Positive operators on three qubits: is (A + B)² ≥ A²?

X, Y, Z are Pauli matrices, and a string is a product of them. Show that A and B are nonnegative, and decide whether (A + B)² ≥ A², as it would be for numbers.
  (a) A = 8 + 4X₂X₃ + 4Z₂Z₃; B = 6 + 2Z₁ − Z₁X₃ + 4Y₁Y₃
  (b) A = 6 − 3X₂X₃ − 3Z₂Z₃; B = 7 + 3Z₁ − 2Z₁X₃ − 3Y₁Y₃
  (c) A = 5 − 2X₂X₃ + 3Z₂Z₃; B = 4 + Z₁ − Z₁X₃ + 2Y₁Y₃
  (d) A = 6 − 2X₂X₃ + 4Z₂Z₃; B = 7 − 2Z₁ − 2Z₁X₃ − 4Y₁Y₃

Bounds are rounded outwards (lower ones down, upper ones up).

(a) A sum Σ aP of mutually anticommuting strings squares to Σ a², so it is at least −√(Σ a²). Splitting the terms into such groups,
  4X₂X₃ + 4Z₂Z₃ ≥ −8 (term by term)
and A ≥ 0. Likewise
  2Z₁ + 4Y₁Y₃ ≥ −√(4 + 16) = −2√5
  −Z₁X₃ ≥ −1
and B ≥ 5 − 2√5 ≥ 0.52. If A and B commuted, that would settle it. But AB − BA = 32iY₁X₂Z₃ − 8iZ₁Z₂Y₃ − 32iY₁Z₂X₃.

Anticommuting pairs drop out of the symmetric product: AB + BA = 96 + 16Z₁X₂X₃ − 8Z₁X₂ + 48X₂X₃ + 16Z₁Z₂Z₃ + 48Z₂Z₃ + 32Z₁ − 16Z₁X₃ + 64Y₁Y₃, and B² = 57 − 4X₃ + 24Z₁ − 8X₁Z₃ − 12Z₁X₃ + 48Y₁Y₃. The question is whether M = (A + B)² − A² = AB + BA + B² = 153 + 4H is nonnegative, where H = 4Z₁X₂X₃ − 2Z₁X₂ + 12X₂X₃ + 4Z₁Z₂Z₃ + 12Z₂Z₃ + 14Z₁ − 7Z₁X₃ + 28Y₁Y₃ − X₃ − 2X₁Z₃.

Take the state (unnormalized, with Z = 1 on ↑):
  2|↑↑↑⟩ + |↑↑↓⟩ + |↑↓↑⟩ + 2|↑↓↓⟩ − 2|↓↑↑⟩ + 6|↓↑↓⟩ − 6|↓↓↑⟩ + 2|↓↓↓⟩ on sites 1, 2 and 3, with ⟨Z₁⟩ = ⟨X₂X₃⟩ = −7/9, ⟨X₃⟩ = ⟨X₁Z₃⟩ = ⟨Z₁X₂⟩ = −4/9, ⟨Y₁Y₃⟩ = −28/45, ⟨Z₁X₃⟩ = 28/45, ⟨Z₂Z₃⟩ = −29/45, ⟨Z₁X₂X₃⟩ = 1, ⟨Z₁Z₂Z₃⟩ = 7/9
This gives ⟨H⟩ = 4 − 2·(−4/9) + 12·(−7/9) + 4·(7/9) + 12·(−29/45) + 14·(−7/9) − 7·(28/45) + 28·(−28/45) + 4/9 − 2·(−4/9) = −202/5 = −40.4. Then ⟨M⟩ = 153 + 4·(−40.4) = −8.6, so the inequality is false. M's least eigenvalue (uncertified) is about −8.758.

(b) Grouping the terms,
  −3X₂X₃ − 3Z₂Z₃ ≥ −6 (term by term)
and A ≥ 0. Likewise
  3Z₁ − 3Y₁Y₃ ≥ −√(9 + 9) = −3√2
  −2Z₁X₃ ≥ −2
and B ≥ 5 − 3√2 ≥ 0.75. But AB − BA = 18iY₁X₂Z₃ + 12iZ₁Z₂Y₃ − 18iY₁Z₂X₃.

Now AB + BA = 84 − 18Z₁X₂X₃ + 12Z₁X₂ − 42X₂X₃ − 18Z₁Z₂Z₃ − 42Z₂Z₃ + 36Z₁ − 24Z₁X₃ − 36Y₁Y₃, and B² = 71 − 12X₃ + 42Z₁ + 12X₁Z₃ − 28Z₁X₃ − 42Y₁Y₃. The question is whether M = AB + BA + B² = 155 + 2H is nonnegative, where H = −9Z₁X₂X₃ + 6Z₁X₂ − 21X₂X₃ − 9Z₁Z₂Z₃ − 21Z₂Z₃ + 39Z₁ − 26Z₁X₃ − 39Y₁Y₃ − 6X₃ + 6X₁Z₃.

Take the state:
  |↑↑↑⟩ + |↑↑↓⟩ − |↑↓↑⟩ − |↑↓↓⟩ + 4|↓↑↑⟩ − 2|↓↑↓⟩ − 2|↓↓↑⟩ + 4|↓↓↓⟩ on sites 1, 2 and 3, with ⟨Z₁⟩ = −9/11, ⟨X₃⟩ = −7/11, ⟨X₁Z₃⟩ = ⟨Y₁Y₃⟩ = ⟨Z₂Z₃⟩ = 6/11, ⟨Z₁X₂⟩ = 7/11, ⟨Z₁X₃⟩ = ⟨X₂X₃⟩ = 9/11, ⟨Z₁X₂X₃⟩ = −1, ⟨Z₁Z₂Z₃⟩ = −6/11
This gives ⟨H⟩ = −9·(−1) + 6·(7/11) − 21·(9/11) − 9·(−6/11) − 21·(6/11) + 39·(−9/11) − 26·(9/11) − 39·(6/11) − 6·(−7/11) + 6·(6/11) = −861/11 ≤ −78.2727. Then ⟨M⟩ = 155 + 2·(−861/11) = −17/11 ≤ −1.5454, so the inequality is false. M's least eigenvalue is about −2.064.

(c) Grouping the terms,
  −2X₂X₃ + 3Z₂Z₃ ≥ −5 (term by term)
and A ≥ 0. Likewise
  Z₁ + 2Y₁Y₃ ≥ −√(1 + 4) = −√5
  −Z₁X₃ ≥ −1
and B ≥ 3 − √5 ≥ 0.76. But AB − BA = −8iY₁X₂Z₃ − 6iZ₁Z₂Y₃ − 12iY₁Z₂X₃.

Now AB + BA = 40 − 4Z₁X₂X₃ + 4Z₁X₂ − 16X₂X₃ + 6Z₁Z₂Z₃ + 24Z₂Z₃ + 10Z₁ − 10Z₁X₃ + 20Y₁Y₃, and B² = 22 − 2X₃ + 8Z₁ − 4X₁Z₃ − 8Z₁X₃ + 16Y₁Y₃. The question is whether M = AB + BA + B² = 62 + 2H is nonnegative, where H = −2Z₁X₂X₃ + 2Z₁X₂ − 8X₂X₃ + 3Z₁Z₂Z₃ + 12Z₂Z₃ + 9Z₁ − 9Z₁X₃ + 18Y₁Y₃ − X₃ − 2X₁Z₃.

Take the state:
  2|↑↑↑⟩ + 2|↑↑↓⟩ − 2|↑↓↑⟩ − 2|↑↓↓⟩ − 3|↓↑↑⟩ + 7|↓↑↓⟩ + 7|↓↓↑⟩ − 3|↓↓↓⟩ on sites 1, 2 and 3, with ⟨Z₁⟩ = −25/33, ⟨X₃⟩ = −17/33, ⟨X₁Z₃⟩ = ⟨Y₁Y₃⟩ = ⟨Z₂Z₃⟩ = −20/33, ⟨Z₁X₂⟩ = 17/33, ⟨Z₁X₃⟩ = ⟨X₂X₃⟩ = 25/33, ⟨Z₁X₂X₃⟩ = −1, ⟨Z₁Z₂Z₃⟩ = 20/33
This gives ⟨H⟩ = −2·(−1) + 2·(17/33) − 8·(25/33) + 3·(20/33) + 12·(−20/33) + 9·(−25/33) − 9·(25/33) + 18·(−20/33) + 17/33 − 2·(−20/33) = −1033/33 ≤ −31.3030. Then ⟨M⟩ = 62 + 2·(−1033/33) = −20/33 ≤ −0.6060, so the inequality is false. M's least eigenvalue is about −0.749.

(d) Grouping the terms,
  −2X₂X₃ + 4Z₂Z₃ ≥ −6 (term by term)
and A ≥ 0. Likewise
  −2Z₁ − 4Y₁Y₃ ≥ −√(4 + 16) = −2√5
  −2Z₁X₃ ≥ −2
and B ≥ 5 − 2√5 ≥ 0.52. But AB − BA = 16iY₁X₂Z₃ − 16iZ₁Z₂Y₃ + 32iY₁Z₂X₃.

Now AB + BA = 84 + 8Z₁X₂X₃ + 8Z₁X₂ − 28X₂X₃ − 16Z₁Z₂Z₃ + 56Z₂Z₃ − 24Z₁ − 24Z₁X₃ − 48Y₁Y₃, and B² = 73 + 8X₃ − 28Z₁ + 16X₁Z₃ − 28Z₁X₃ − 56Y₁Y₃. The question is whether M = AB + BA + B² = 157 + 4H is nonnegative, where H = 2Z₁X₂X₃ + 2Z₁X₂ − 7X₂X₃ − 4Z₁Z₂Z₃ + 14Z₂Z₃ − 13Z₁ − 13Z₁X₃ − 26Y₁Y₃ + 2X₃ + 4X₁Z₃.

Take the state:
  3|↑↑↑⟩ + 6|↑↑↓⟩ + 6|↑↓↑⟩ + 3|↑↓↓⟩ + 2|↓↑↑⟩ − 2|↓↑↓⟩ + 2|↓↓↑⟩ − 2|↓↓↓⟩ on sites 1, 2 and 3, with ⟨Z₁⟩ = ⟨X₂X₃⟩ = 37/53, ⟨X₃⟩ = ⟨Z₁X₂⟩ = 28/53, ⟨X₁Z₃⟩ = ⟨Y₁Y₃⟩ = 36/53, ⟨Z₁X₃⟩ = 44/53, ⟨Z₂Z₃⟩ = ⟨Z₁Z₂Z₃⟩ = −27/53, ⟨Z₁X₂X₃⟩ = 1
This gives ⟨H⟩ = 2 + 2·(28/53) − 7·(37/53) − 4·(−27/53) + 14·(−27/53) − 13·(37/53) − 13·(44/53) − 26·(36/53) + 2·(28/53) + 4·(36/53) = −2156/53 ≤ −40.6792. Then ⟨M⟩ = 157 + 4·(−2156/53) = −303/53 ≤ −5.7169, so the inequality is false. M's least eigenvalue is about −5.979.